Is Seidl's plan optimal for three particles with a Lorentzian repulsion?

On a continuous line, the unit cells from x = 0 to 6 have constant densities ρ = A 0.2, B 0.3, C 0.4, D 0.5, E 0.7, F 0.9. Pairs at distance d repel with w = 9/(d² + 9). V is the least mean repulsion of any plan, a joint distribution of the 3 positions with density ρ.

Bounds on V are rounded outwards (lower ones down, upper ones up), and percentages come from the printed numbers. Numbers after “at least” are rounded down, and those after “within” up, as is the constant κ.

With ∫xρ = 11.4 and ∫x²ρ = 51.00, the mean d² of a pair is at most (51.00 − 129.96/3) = 7.68, which would need a fixed centre of mass. As w is falling and convex in d², V ≥ 1.618.

The running totals of ρ are 0.2, 0.5, 0.9, 1.4, 2.1, 3. Seidl's plan puts particles where they reach t, t + 1 and t + 2, for t uniform in (0, 1), moving linearly through
t | positions | repulsion, at the unrounded positions
0 | 0, 3.2, 4.86 | 1.510
0.1 | 0.5, 3.4, 5 | 1.603
0.2 | 1, 3.6, 5.11 | 1.716
0.4 | 1.67, 4, 5.33 | 1.859
0.5 | 2, 4.14, 5.44 | 1.935
0.9 | 3, 4.71, 5.89 | 2.140
1 | 3.2, 4.86, 6 | 2.174
Integrating over t gives V ≤ 1.898503. The plan would be optimal if w were convex in d, but w is concave below d ≈ 1.73. The tangent at d = 3 stays under w down to 0, and using it on that stretch makes w convex and gives V ≥ 1.823097. The two differ because neighbours come within 1.15.

A plan on cell centres becomes a continuous one, with the same distances, when all particles slide together across their cells. This one gives V ≤ 1.918:
probability | cells | d | repulsion, rounded
0.2 | ADF | 3, 5, 2 | 0.5000 + 0.2647 + 0.6923 = 1.4570
0.1 | BDF | 2, 4, 2 | 0.6923 + 0.3600 + 0.6923 = 1.7446
0.1 | BEE | 3, 3, 0 | 0.5000 + 0.5000 + 1.0000 = 2.0000
0.1 | BEF | 3, 4, 1 | 0.5000 + 0.3600 + 0.9000 = 1.7600
0.4 | CEF | 2, 3, 1 | 0.6923 + 0.5000 + 0.9000 = 2.0923
0.1 | DDF | 0, 2, 2 | 1.0000 + 0.6923 + 0.6923 = 2.3846

For a lower bound, take any plan and round each coordinate up or down at random, independently and without bias, to a mesh of spacing h. That adds a variance of h²/6 on average, so if w″ ≤ κ the repulsion rises by at most κh²/6 for each pair, or κh²/2 in all. Here w″ peaks at d² = 9, and κ = 0.0556 suffices. Whatever the plan, each cell's weight goes equally to its ends, giving node occupations m. So for any potential u on the nodes, the rounded plan costs at least the mesh bound, Σmu + min(repulsion − Σu), minimized over all their configurations. For h = 1, with an optimal u rounded:
x = 0, 1, 2, 3, 4, 5, 6: m = 0.1, 0.25, 0.35, 0.45, 0.6, 0.8, 0.45; u = 0, 0.235, 0.523, 0.871, 0.963, 0.915, 0.612
Rounded down, Σmu is 2.2189 and the minimum is −0.354, with particles at 3, 3 and 6.

Finer meshes, with upper bounds from sliding plans across cells of side h (the best of which stands for V in gap/V), give
h | nodes | mesh bound | κh²/2, rounded up | V ≥ | V ≤ | gap/V | time
1 | 7 | 1.864 | 0.028 | 1.836 | 1.918 | 4.3% | <0.01 s
1/2 | 13 | 1.8815 | 0.0070 | 1.8745 | 1.8937 | 1.0% | <0.01 s
1/4 | 25 | 1.8845 | 0.0018 | 1.8827 | 1.8882 | 0.29% | 0.01 s
1/8 | 49 | 1.88570 | 0.00044 | 1.88526 | 1.88658 | 0.070% | 0.03 s
1/16 | 97 | 1.88599 | 0.00011 | 1.88588 | 1.88622 | 0.018% | 0.1 s
1/32 | 193 | 1.886064 | 0.000028 | 1.886036 | 1.886122 | 0.0046% | 0.8 s

In the finest mesh plan, particles can coincide, and the centre of mass has variance 0.16, against 0.32 in Seidl's. A particle's mean distance to its nearest neighbour, by its cell, is (uncertified)
cell | A | B | C | D | E | F
Seidl's plan | 2.90 | 2.39 | 1.93 | 1.54 | 1.29 | 1.31
mesh plan | 3.16 | 2.89 | 1.79 | 0.95 | 0.82 | 1.48

The best of these bounds are 1.886036 ≤ V ≤ 1.886122, so Seidl's plan is too high by at least 0.65%. Changing the range in w = s/(d² + s), and taking the better of the mesh h = 1/16 and the bounds from Seidl's plan:
s | V ≥ | V ≤ | Seidl's plan | which is
1 | 0.6147 | 0.6148 | 0.6148 | optimal, as the tangent at d = 1 leaves w unchanged at all its distances
4 | 1.389453 | 1.389955 | 1.390481 | too high by at least 0.037%
25 | 2.3949 | 2.3952 | 2.4265 | too high by at least 1.3%
81 | 2.7599 | 2.7601 | 2.7802 | too high by at least 0.72%